Two electrons on a sphere around a magnetic monopole, between two solvable couplings

Two electrons on a sphere that is pierced evenly by two flux quanta have H = ½(π₁² + π₂²) + V, with V = 30/r along the chord r, for unit radius. For a radius of 30 bohr the energy is E/900 hartree. The π are kinetic momenta, every Landau level is kept, and there is no Zeeman term. E is the lowest level with total angular momentum 0, whose states are spatially symmetric.

Bounds are rounded outwards (lower ones down, upper ones up), and λ's fraction of the way between the solvable couplings is rounded down. Relative errors come from the printed numbers.

Write the state as f(r) times the free state in the lowest Landau level. On f, H = 1 + K + V, and means ⟨…⟩ have the weight r⁵ on [0, 2]. Here Krᵏ = ¼k(k + 6) rᵏ − k(k + 4) rᵏ⁻². With V = λ/r and ε = E − 1, f = Σcₖrᵏ needs k(k + 4)cₖ = λcₖ₋₁ + [¼(k − 2)(k + 4) − ε]cₖ₋₂, with c₀ = 1.

To end at degree 5 the series needs ε = 55/4, and then c₁ = (1/5)λ, c₂ = −55/48 + (1/60)λ², c₃ = −(851/5040)λ + (1/1260)λ³, c₄ = 715/2048 − (167/16128)λ² + (1/40320)λ⁴, c₅ = (141103/4147200)λ − (1283/3628800)λ³ + (1/1814400)λ⁵ and c₆ = −715/32768 + (2114971/1741824000)λ² − (463/62208000)λ⁴ + (1/108864000)λ⁶. The largest zero of c₆, λ ≈ 24.38627, gives the nodeless ground state f ≈ 1 + 4.877r + 8.766r² + 7.392r³ + 2.963r⁴ + 0.4556r⁵.

To end at degree 6 the series needs ε = 18, and then c₁ = (1/5)λ, c₂ = −3/2 + (1/60)λ², c₃ = −(19/84)λ + (1/1260)λ³, c₄ = 21/32 − (193/13440)λ² + (1/40320)λ⁴, c₅ = (239/3360)λ − (313/604800)λ³ + (1/1814400)λ⁵, c₆ = −7/80 + (25/8064)λ² − (433/36288000)λ⁴ + (1/108864000)λ⁶ and c₇ = −(5239/1034880)λ + (12821/186278400)λ³ − (37/199584000)λ⁵ + (1/8382528000)λ⁷. The largest zero of c₇, λ ≈ 32.20542, gives likewise f ≈ 1 + 6.441r + 15.79r² + 19.23r³ + 12.44r⁴ + 4.098r⁵ + 0.5409r⁶.

ε(λ) is concave, being a minimum of linear functions, and λ = 30 lies at least 0.71794 of the way from 24.38627 to 32.20542, so ε ≥ 55/4 + 0.71794 × 17/4 ≥ 16.8012. The two exact states, used as trial states, give the tangents 55/4 + 5.61373 × 0.546235 ≤ 16.8165 and 18 − 2.20542 × 0.541133 ≤ 16.8066, whose slopes are their means of 1/r.

At λ = 30 itself, take ε = 16.76, the best from a scan, and stop at degree 6, working with exact coefficients and rounding only for display:
f ≈ 1 + 6r + 13.603r² + 15.145r³ + 8.7739r⁴ + 2.4804r⁵ + 0.25167r⁶
(K + V − 16.76)f ≈ 0.08413r⁵ + 0.3121r⁶.
Both are positive, so Barta gives ε ≥ 16.76.
With 17.35 and degree 5:
f ≈ 1 + 6r + 13.554r² + 14.906r³ + 8.3197r⁴ + 2.0353r⁵
(K + V − 17.35)f ≈ −0.09117r⁴ − 7.327r⁵.
Their signs differ everywhere, so the mean energy is lower and ε ≤ 17.35.

⟨Krᵏ⟩ = 0 and ⟨r⟩ = 12/7 give ⟨r²⟩ = 3, ⟨r³⟩ = 16/3, ⟨r⁴⟩ = 48/5, ⟨r⁵⟩ = 192/11, ⟨r⁶⟩ = 32, ⟨r⁷⟩ = 768/13 and ⟨r⁸⟩ = 768/7, and so on. So Barta's unrounded f has ⟨f²⟩ ≈ 82824, mean 16.76 + 0.045205312 and variance 5.297×10⁻⁵. The series ends at degree 7 with one change of sign at λ ≈ 27.95, where the second level is therefore at least 91/4, and it rises with λ, so Temple subtracts 5.297×10⁻⁵/(91/4 − 16.805205312).

Against the estimate ε ≈ 16.80519799 from 14 powers:
method | ε | relative error
chord | ≥ 16.8012 | 0.024%
series of degree 6 | ≥ 16.76 | 0.27%
Temple | ≥ 16.8051964 | 9.5×10⁻⁶%
better tangent | ≤ 16.8066 | 0.0083%
series of degree 5 | ≤ 17.35 | 3.2%
mean of Barta's f | ≤ 16.8052054 | 4.4×10⁻⁵%
Hence 17.8051964 ≤ E ≤ 17.8052054.